The mixture A₄B₃C₂ in a three-dimensional trap, with Gaussian forces

Four bosons A of mass 4, three bosons B of mass 4 and two bosons C of mass 1 move in ℝ³, each with p²/2m + ½mx² (ħ = ω = 1). A pair at distance r has V = 0 for AA, V = 0.8 exp(−r²) for AB, V = −0.8 exp(−r²) for AC, V = −0.4 exp(−r²) for BB, V = 0.4 exp(−r²) for BC and V = 0.2 exp(−r²) for CC. E is the ground-state energy.

Bounds, including those on the pairs' levels, are rounded outwards (lower ones down, upper ones up); a tiny safety margin can shift even round values. The gap and percentages come from the printed numbers.

The total mass is 16 + 12 + 2 = 30. Post's identity makes H − 3/2 a sum of pair terms ½wp² + ½kr² + V, with k = mm′/30 and w = (m + m′)²/(30mm′). Bazley's projection certifies their levels.
pair | number | k | w | √(wk) | first order | level ≥
AA | 6 | 8/15 | 2/15 | 0.266667 | 0.4000 + 0 | 0.3999
AB | 12 | 8/15 | 2/15 | 0.26667 | 0.4000 + 0.4355 | 0.7629
AC | 8 | 2/15 | 5/24 | 0.16667 | 0.2500 − 0.2370 | −0.0807
BB | 3 | 8/15 | 2/15 | 0.26667 | 0.4000 − 0.2177 | 0.1677
BC | 6 | 2/15 | 5/24 | 0.16667 | 0.2500 + 0.1185 | 0.3457
CC | 1 | 1/30 | 2/15 | 0.06667 | 0.1000 + 0.0385 | 0.1295
So E ≥ 1.5 + 6 × 0.3999 + 12 × 0.7629 − 8 × 0.0807 + 3 × 0.1677 + 6 × 0.3457 + 0.1295 = 15.1154.

The internal kinetic energy of A₄, B₃ and C₂ can be reshared, since any normalized mix of pᵢ − P/N, pⱼ − P′/N′ and two species' relative momentum is conjugate to r, with P and P′ their total momenta. A share s from N bosons of total mass M gives like pairs w = 4s/M, and n unlike pairs √w = Σ√(s(N − 1)²/Mn) + √((M + M′)²/30MM′n). A gives 0.604 (was 8/15) to AA, 0.129 (was 2/5) to AB and 0.267 (was 1/15) to AC; B gives 0.195 (was 8/15) to AB, 0.765 (was 2/5) to BB and 0.04 (was 1/15) to BC; C gives 0.896 (was 8/15) to AC, 0.089 (was 2/5) to BC and 0.015 (was 1/15) to CC (1.1 s to optimize).
pair | w, rounded down | √(wk) | first order | level ≥
AA | 0.604 × 1/4 ≥ 0.15100 | 0.28378 | 0.4257 + 0 | 0.4256
AB | [√(0.129 × 3/64) + √(0.195 × 1/36) + √(49/4320)]² ≥ 0.066492 | 0.1883 | 0.2825 + 0.5083 | 0.6952
AC | [√(0.267 × 9/128) + √(0.896 × 1/16) + √(27/640)]² ≥ 0.33530 | 0.21144 | 0.3172 − 0.1924 | 0.0552
BB | 0.765 × 1/3 ≥ 0.25500 | 0.3688 | 0.5532 − 0.1818 | 0.3592
BC | [√(0.04 × 1/18) + √(0.089 × 1/12) + √(49/1080)]² ≥ 0.11989 | 0.1264 | 0.1896 + 0.1471 | 0.3024
CC | 0.015 × 2 ≥ 0.030000 | 0.03162 | 0.0474 + 0.0735 | 0.0912
Now E ≥ 1.5 + 6 × 0.4256 + 12 × 0.6952 + 8 × 0.0552 + 3 × 0.3592 + 6 × 0.3024 + 0.0912 = 15.8208.

From above take exp(−½Σar²), with a = 0.59 for AA, 0.25 for AB, 0.27 for AC, 0.76 for BB, 0.058 for BC and 0.027 for CC. A pair has ⟨r²⟩ = (3/2)R and ⟨exp(−r²)⟩ = (1 + R)^(−3/2), where R is its resistance in a network of conductances a. Modes within A have stiffness 4 × 0.59 + 3 × 0.25 + 2 × 0.27 = 3.65, within B have stiffness 4 × 0.25 + 3 × 0.76 + 2 × 0.058 = 3.396 and within C have stiffness 4 × 0.27 + 3 × 0.058 + 2 × 0.027 = 1.308. Energies are rounded up.
pair | R | (3/4)a(1/m + 1/m′) | (3/4)kR | ⟨V⟩ | all such pairs
AA | 2/3.65 ≈ 0.5479 | 0.2213 | 0.2192 | 0 | 2.6430
AB | (3/4)/3.65 + (2/3)/3.396 + 1/3.2997 ≈ 0.70485 | 0.0938 | 0.2820 | 0.3594 | 8.8224
AC | (3/4)/3.65 + (1/2)/1.308 + 1/2.472 ≈ 0.9923 | 0.2532 | 0.0993 | −0.2844 | 0.5448
BB | 2/3.396 ≈ 0.5889 | 0.2850 | 0.2356 | −0.1997 | 0.9627
BC | (2/3)/3.396 + (1/2)/1.308 + 1/1.6038 ≈ 1.2021 | 0.0544 | 0.1203 | 0.1225 | 1.7832
CC | 2/1.308 ≈ 1.529 | 0.0405 | 0.0383 | 0.0498 | 0.1286
With the centre of mass, E ≤ 16.3847.

So 15.8208 ≤ E ≤ 16.3847. The gap 0.5639 is 7.1% of the trial state's Σ|⟨V⟩| = 7.97, and resharing closed 56% of Post's. Gaussians of the unrounded widths overshoot the reshared levels by totals of 0.0017 for AA, 0.2034 for AB, 0.1050 for AC, 0.0043 for BB, 0.0912 for BC and 0.0116 for CC, leaving 0.1467 for the trial state's extra kinetic energy and rounding. Repulsion wins, as E is above the free 13.5.

Changing only AB gives:
V for AB | A's share to AB | Post | reshared | upper
−0.8 exp(−r²) | 0.548 | 4.901 | 5.374 | 5.820
0.4 exp(−r²) | 0.21 | 13.165 | 13.701 | 14.090
1.6 exp(−r²) | 0.15 | 17.768 | 18.469 | 20.117